Lowest level of a polyomino of 14 squares with hard, attractive and free walls

· A B C
D E F G
H I J K
L M N ·

In the union of these 14 unit squares, a particle has the energy ∫|∇ψ|² + ∮αψ², so that ∂ψ/∂n + αψ = 0 on the boundary. Here α = 0 (free, or Neumann) along the right of N; α = −1 along the left of DHL and the left of A; and α = ∞ (hard, ψ = 0) on every other wall. Bound the lowest eigenvalue λ, in the continuum, and decide its sign. Also bound s = ∫ψ² over the walls with α = −1, for the normalized ground state.

Bounds are rounded outwards (lower ones down, upper ones up). Gaps and the bounds on s come from the printed numbers.

Along a straight run of squares, the energy per unit probability is at least the lowest level of an interval with the same length and end coefficients.

direction | runs | length | α at the ends | level ≥
along x | ABC | 3 | −1, ∞ | −0.9899
along x | DEFG, HIJK | 4 | −1, ∞ | −0.9987
along x | LMN | 3 | −1, 0 | −1.0097
along y | AEIM, BFJN | 4 | ∞, ∞ | 0.6168
along y | CGK, DHL | 3 | ∞, ∞ | 1.0966

No square's two runs are cheaper than M's, so slicing gives λ ≥ −0.3929.

From above, try a piecewise bilinear ψ with these corner values:

 ·  0  0  0  0
 0  0  2  1  0
19  7  3  1  0
19  7  2  0  0
 0  0  0  0  ·

Summed over A to N, ∫|∇ψ|² = (16 + 16 + 4 + 1374 + 138 + 16 + 6 + 864 + 124 + 30 + 4 + 1374 + 184 + 16)/6 = 2083/3 and ∫ψ² = (16 + 28 + 4 + 2172 + 384 + 118 + 12 + 6516 + 874 + 96 + 4 + 2172 + 268 + 16)/36 = 3170/9. The integral of ψ² is 1805/3 where α = −1. So λ ≤ 417/1585 ≤ 0.2631.

Hersch's method gives each shared edge its own number p, and adds p∫ψ² over that edge to the energy on one side and −p∫ψ² on the other, which changes nothing in total. Each square then separates into intervals with these Robin coefficients at their ends (α at walls), and λ is at least the lowest square's level. The table gives each interval's two coefficients and its ground state, with rounded constants and coordinates measured within the square, and adds up the exact levels, each rounded down.

square | x ends: ground state | y ends: ground state | level ≥
A | (−1, 0.69): cosh(1.05(1−x) + 0.79) | (−0.58, ∞): sin(1.08(1−y)) | −1.1068 + 1.1592 = 0.0524
B | (−0.69, 1.18): sinh(0.529(1−x) + 0.48) | (−0.89, ∞): sin(0.568(1−y)) | −0.2794 + 0.3228 = 0.0434
C | (−1.18, ∞): sinh(0.748(1−x)) | (−0.79, ∞): sin(0.777(1−y)) | −0.5599 + 0.6041 = 0.0442
D | (−1, 0.42): cosh(1.10(1−x) + 0.40) | (−0.54, ∞): sin(1.12(1−y)) | −1.2185 + 1.2596 = 0.0411
E | (−0.42, 0.84): sin(0.243(1−x) + 0.28) | (−0.38, 0.58): sinh(0.138(1−y) + 0.24) | 0.0589 − 0.0192 = 0.0397
F | (−0.84, 1.15): sinh(0.772(1−x) + 0.81) | (−0.03, 0.89): cos(0.801y + 0.037) | −0.5967 + 0.6411 = 0.0444
G | (−1.15, ∞): sinh(0.681(1−x)) | (−0.08, 0.79): cos(0.721y + 0.11) | −0.4638 + 0.5193 = 0.0555
H | (−1, 0.93): cosh(1.01(1−x) + 1.6) | (0.62, 0.54): cos(1.03y − 0.54) | −1.0224 + 1.0549 = 0.0325
I | (−0.93, 0.83): cosh(0.949(1−x) + 1.4) | (0.65, 0.38): cos(0.967y − 0.59) | −0.9003 + 0.9342 = 0.0339
J | (−0.83, 1.74): sinh(0.642(1−x) + 0.39) | (0.49, 0.03): cos(0.673y − 0.63) | −0.4125 + 0.4535 = 0.0410
K | (−1.74, ∞): sinh(1.61(1−x)) | (∞, 0.08): sin(1.62y) | −2.5761 + 2.6248 = 0.0487
L | (−1, 0.97): cosh(1.00(1−x) + 2.0) | (∞, −0.62): sin(1.03y) | −1.0095 + 1.0571 = 0.0476
M | (−0.97, 0.95): cosh(0.973(1−x) + 2.2) | (∞, −0.65): sin(0.990y) | −0.9475 + 0.9794 = 0.0319
N | (−0.95, 0): cosh(1.16(1−x)) | (∞, −0.49): sin(1.18y) | −1.3410 + 1.3829 = 0.0419

Hence λ ≥ 0.0319, set by M. Subdividing tightens this. Each row below uses the optimal p on its grid for the lower bound, and Rayleigh–Ritz with piecewise biquadratic functions for the upper one. The best trial state's kinetic energy is 2.00. Graded parts grow as 1:3:5:… from both ends.

parts per side | numbers p | functions | lower | upper | gap/kinetic energy | time
1 | 20 | 48 | 0.0373 | 0.0804 | 2.2% | 9 ms
2 equal | 96 | 210 | 0.0488 | 0.0738 | 1.3% | 20 ms
4 graded | 416 | 870 | 0.0590 | 0.0697 | 0.54% | 50 ms
8 graded | 1728 | 3534 | 0.0637 | 0.0681 | 0.22% | 0.2 s
16 graded | 7040 | 14238 | 0.0657 | 0.0675 | 0.090% | 0.9 s

The attraction is too weak to pull λ below zero, which the printed certificate is the first to prove.

If α = −1 is changed to β, the old ground state shows that the new level is at most 0.0675 + (β + 1)s.

β | lower | upper | hence
−1.5 | −1.1626 | −1.1616 | s ≤ 2.47
−1.1 | −0.1383 | −0.1361 | s ≤ 2.06
−0.9 | 0.2470 | 0.2503 | s ≥ 1.79
−0.5 | 0.7700 | 0.7766 | s ≥ 1.40

The best biquadratic trial state has s = 1.93, with 99.8% along the left of DHL and 0.2% along the left of A.